Two qubits with YY coupling, and one mode with anisotropic coupling

With Pauli matrices X, Y, Z and an untruncated oscillator a, in units of a's quantum,
H = 0.25(Z₁ + Z₂) − 0.25Y₁Y₂ + a†a + [(0.4(X₁ + X₂) + 0.2i(Y₁ + Y₂))a† + h.c.].
Bound the ground energy E from below, by sums of squares and by constraints on the ground state's moments.

Bounds are rounded outwards (lower ones down, upper ones up). Gaps and percentages come from the printed numbers, unless stated otherwise.

H is real and commutes with Z₁Z₂(−1)^(a†a) and the relabelling (2 → 1, 1 → 2). A Ritz state with up to 8 quanta gives E ≤ −1.05347804, which is S ≈ 0.494 below the uncoupled level at −0.559. Dropping the square A†A with A = 0.4(X₁ + X₂) + 0.2i(Y₁ + Y₂) + a leaves −0.4 + 0.41(Z₁ + Z₂) − 0.32X₁X₂ − 0.33Y₁Y₂, so E ≥ −1.2201, a gap of 0.34 S.

Any other squares A†A may be dropped too, if what remains acts on the qubits alone. Letting A combine a, a† and qubit operators of the same symmetry gives −1.0726, closing 89% of that gap. Further terms in A, the best pair first, with the runners-up in brackets:
X₁X₂a and X₁X₂a†: −1.0689, 91% closed (in their place, the pair with Z₁Z₂a would reach about −1.0707 and that with Y₁Y₂a −1.0719).
Y₁Y₂a and Y₁Y₂a†: −1.0674, 92% closed (in their place, the pair with Z₁Z₂a would reach about −1.0674 and that with (Z₁a + Z₂a) −1.0689).
(Z₁a + Z₂a) and (Z₁a† + Z₂a†): −1.05389, 99.8% closed (in their place, the pair with (i(X₁Y₂a + Y₁X₂a)) would reach about −1.05389 and that with Z₁Z₂a −1.06740).

Pruned and rounded, such a certificate is H = R + Σ Qᵢⱼvᵢ†vⱼ, with Q positive semidefinite and given by its lower triangle:
v = (X₁ + X₂, i(Y₁ + Y₂), X₁Z₂ + Z₁X₂, i(Y₁Z₂ + Z₁Y₂), a, a†),
Q = [0.204; −0.068, 0.107; 0.02, −0.032, 0.011; −0.045, 0.028, −0.008, 0.013; 0.293, 0.099, −0.03, −0.034, 0.892; 0.107, −0.101, 0.03, −0.034, 0, 0.108].
Expanding reproduces H's terms with oscillators, here up to adjoints and relabelling:
X₁a: 0.293 + 0.107 = 0.4
iY₁a: −0.099 − 0.101 = −0.2
a†a: 0.892 + 0.108 = 1
X₁Z₂a: −0.03 + 0.03 = 0
iY₁Z₂a: 0.034 − 0.034 = 0
What remains is R = −0.778 + 0.002(Z₁ + Z₂) − 0.306(X₁X₂ + Y₁Y₂) − 0.308Z₁Z₂, whose lowest eigenvalue gives E ≥ −1.09. This short version closes 78% of the first gap.

Allowing every A that is linear in the oscillator is the same as minimizing ⟨H⟩ over moments of degree 2 with all ⟨A†A⟩ ≥ 0, and gives −1.05389. An eigenstate also has ⟨[H, O]⟩ = 0, which that optimum violates. Of the most violated cases, these four gain most, with shares from unrounded bounds:
[H, X₁a] = −0.4 + 0.2Z₁ − 0.4X₁X₂ − 0.2iX₁Y₂ − X₁a + 0.5iY₁a + 0.5iZ₁Y₂a − 0.4(Z₁a² − Z₁a†a) has the mean 0.0038. Imposed alone, it closes 2.6% of what is left.
[H, iY₁a] = 0.2 − 0.4Z₁ − 0.4iY₁X₂ + 0.2Y₁Y₂ + 0.5X₁a − iY₁a − 0.8(Z₁a² + Z₁a†a) has the mean 0.0025. Imposed alone, it closes under 1% of what is left.
[H, X₁Z₂a] = −0.4Z₂ − 0.2(X₁X₂ − Z₁Z₂) − 0.4iX₁Y₂ − X₁Z₂a + 0.5iY₁Z₂a + 0.4(X₁X₂a² − X₁X₂a†a − Z₁Z₂a² + Z₁Z₂a†a) − 0.8i(X₁Y₂a² + X₁Y₂a†a) has the mean 0.0025. Imposed alone, it closes under 1% of what is left.
[H, iY₁Z₂a] = 0.2Z₂ − 0.2iY₁X₂ + 0.4(Y₁Y₂ − Z₁Z₂) + 0.5X₂a + 0.5X₁Z₂a − iY₁Z₂a + 0.4i(Y₁X₂a² − Y₁X₂a†a) + 0.8(Y₁Y₂a² + Y₁Y₂a†a − Z₁Z₂a² − Z₁Z₂a†a) has the mean 0.0038. Imposed alone, it closes under 1% of what is left.
A ground state has ⟨O†[H, O]⟩ ≥ 0 as well, since O cannot lower its energy. One case limits the fourth moment:
O = a²: ⟨0.8(X₁a†²a + X₂a†²a) + 0.4i(Y₁a†²a + Y₂a†²a) + 2a†²a²⟩ ≤ 0.

In the table O runs over the products whose commutator fits the degree, and ⟨Oᵢ†[H, Oⱼ]⟩ is a positive matrix.
constraints | moments | lower bound | gap/S | time
degree 2: squares | 19 | −1.05389 | 8.3e-4 | 10 ms
and [H, O] | 19 | −1.05377 | 5.9e-4 | 10 ms
and O†[H, O] | 19 | −1.05377 | 5.9e-4 | 30 ms
degree 4: squares alone | 44 | −1.05389 | 8.3e-4 | 30 ms
and O†[H, O] for O = a² | 44 | −1.053512 | 6.9e-5 | 20 ms
and [H, O] | 44 | −1.053493 | 3.0e-5 | 30 ms
and O†[H, O] | 44 | −1.05347823* | 3.8e-7 | 90 ms
*Proved, but the solver was too inaccurate to tell whether these constraints give more.
Squares of degree 4 alone gain nothing, as their quartic terms cannot cancel. The solver's residuals are bounded with the ground state's ‖aᵏψ‖ ≤ 1.2ᵏ, which follows from taking those powers for O. Maximizing ⟨H⟩ under the last row's constraints gives E ≤ −1.0534778 with no trial state.

With ⟨H⟩ held below the Ritz bound, the sixth row encloses these moments of the equal mixture of ground states:
moment | first row's optimum (uncertified) | proved
⟨Z₁⟩ | −0.650 | [−0.6505, −0.6503]
⟨Y₁Y₂⟩ | 0.301 | [0.3009, 0.3010]
⟨X₁a⟩ | −0.476 | [−0.4742, −0.4740]
⟨iY₁a⟩ | 0.349 | [0.3491, 0.3493]
⟨a²⟩ | 0.241 | [0.2395, 0.2397]
⟨a†a⟩ | 0.387 | [0.3848, 0.3850]